Free energy of a mixed-spin Heisenberg cluster of six sites

Quantum spins a, b, d, e, f of size 1/2 and c of size 2 have H = ΣJ S·S′ = −(a·b + a·f + d·e + e·f) + b·c + c·d + c·e + c·f. With ħ and Boltzmann's constant 1, bound F = −T ln Z at T = 1.

Bounds are rounded outwards (lower ones down, upper ones up), and the gaps between them come from the printed numbers.

There are 2⁵ × 5 = 160 states. With X = S(S + 1) = 3/4 and 6, the means mₙ of Hⁿ over them are m₁ = 0, m₂ = ΣJ²XX′/3 = (4×(3/4)² + 4×(3/4)×6)/3 = 27/4 and, with two triangles, cde and cef, m₃ = (2/3)ΣΠ(JX) − ΣJ³XX′/6 = (2/3)(−2×27/8) − (63/4)/6 = −57/8. Exact integer traces give the next ones as 1869/16, −21099/64, 785547/256, −869841/64.

Adding angular momenta, −a·(b + f) ≥ −1/2, c·(b + d + e + f) ≥ −6 and −e·(d + f) ≥ −1/2, so H ≥ −7. Likewise −a·(b + f) ≤ 1, c·(b + d + e + f) ≤ 4 and −e·(d + f) ≤ 1, so H ≤ 6.

Z/160 is the mean over the spectrum of φ(x) = exp(−x), whose derivatives alternate in sign. A Gauss, Radau or Lobatto rule replaces the spectrum by a few weighted nodes with the same first K moments. It fixes none, one or both of those two ends as nodes, and the others are the roots of an orthogonal polynomial. By Hermite's remainder it overestimates Z if it has a node at −7, and otherwise underestimates it.
K = 2: Radau gives (27/223) φ(−7) + (196/223) φ(27/28) ≈ 132.8 + 0.3, so F ≥ −9.967.
   Radau gives (16/19) φ(−9/8) + (3/19) φ(6) ≈ 2.594 + 0.0004, so F ≤ −6.028.
K = 3: Lobatto gives 0.074764 φ(−7) + 0.8395 φ(1/94) + 0.08574 φ(6) ≈ 81.99 + 0.83 + 0.0002, so F ≥ −9.492.
   Gauss, from the roots of 36x² + 38x − 243, gives 0.40046 φ(−3.1789) + 0.5995 φ(2.123) ≈ 9.619 + 0.072, so F ≤ −7.346.
K = 4: Radau, from the roots of 2510x² − 2109x − 12354, gives 0.03659 φ(−7) + 0.5146 φ(−1.838) + 0.4488 φ(2.678) ≈ 40.13 + 3.23 + 0.03, so F ≥ −8.846.
   Radau, from the roots of 122x² + 323x − 605, gives 0.2793733 φ(−3.914405) + 0.68246 φ(1.2669) + 0.03817 φ(6) ≈ 14.0020 + 0.1923 + 0.0001, so F ≤ −7.728.
K = 5: Lobatto, from the roots of 348544x² + 176950x − 1720501, gives 0.0276867 φ(−7) + 0.405866 φ(−2.49006) + 0.546155 φ(1.98238) + 0.0202921 φ(6) ≈ 30.362 + 4.896 + 0.075 + 5×10⁻⁵, so F ≥ −8.640.
   Gauss, from the roots of x³ + 2.4836x² − 14.684x − 9.6391, gives 0.1339 φ(−5.024) + 0.5468 φ(−0.6091) + 0.3193 φ(3.150) ≈ 20.36 + 1.01 + 0.01, so F ≤ −8.137.
K = 6: Radau, from the roots of x³ − 0.091043x² − 12.521x + 3.0329, gives 0.018329 φ(−7) + 0.22773 φ(−3.610) + 0.51531 φ(0.2429) + 0.23863 φ(3.458) ≈ 20.10 + 8.42 + 0.40 + 0.01, so F ≥ −8.441.
   Radau, from the roots of x³ + 4.1054x² − 10.390x − 17.682, gives 0.097260 φ(−5.4204) + 0.4777 φ(−1.265) + 0.4148 φ(2.580) + 0.01024 φ(6) ≈ 21.98 + 1.69 + 0.03 + 3×10⁻⁵, so F ≤ −8.240.

Twenty traces took 0.01 s. Gaps are relative to −T ln 160 − F, which is 3.27 at the last row's midpoint, and some odd K are skipped.
K | F ≥ | F ≤ | gap
6 | −8.441 | −8.240 | 6.1%
7 | −8.395 | −8.323 | 2.2%
8 | −8.360 | −8.338 | 0.67%
9 | −8.3541 | −8.3477 | 0.20%
10 | −8.3505 | −8.3489 | 0.049%
12 | −8.349872 | −8.349794 | 0.0024%
14 | −8.3498443 | −8.3498419 | 7.3×10⁻⁵%
For the lower bound at K = 6, the floor −6.76 from a certified diagonalization gives −8.415.

The susceptibility has χT = tr M²e^(−H/T)/Z, with M = ΣSᶻ. The same rules bound that trace, on the spectrum weighted by M², and it is divided by the opposite bound on Z. The mean of M² over all states is ΣX/3 = 13/4, that of M²H is (2/9)ΣJXX′ = 7/2, and higher powers of H give 159/8, 979/32, 3995/16, 60885/256. With K = 12:
T | F ≥ | F ≤ | χT ≥ | χT ≤
4 | −21.202 | −21.201 | 2.360 | 2.361
2 | −11.971 | −11.970 | 1.627 | 1.628
1 | −8.350 | −8.349 | 0.889 | 0.890
1/2 | −7.252 | −7.243 | 0.46 | 0.49
1/4 | −7.00 | −6.89 | 0.13 | 0.47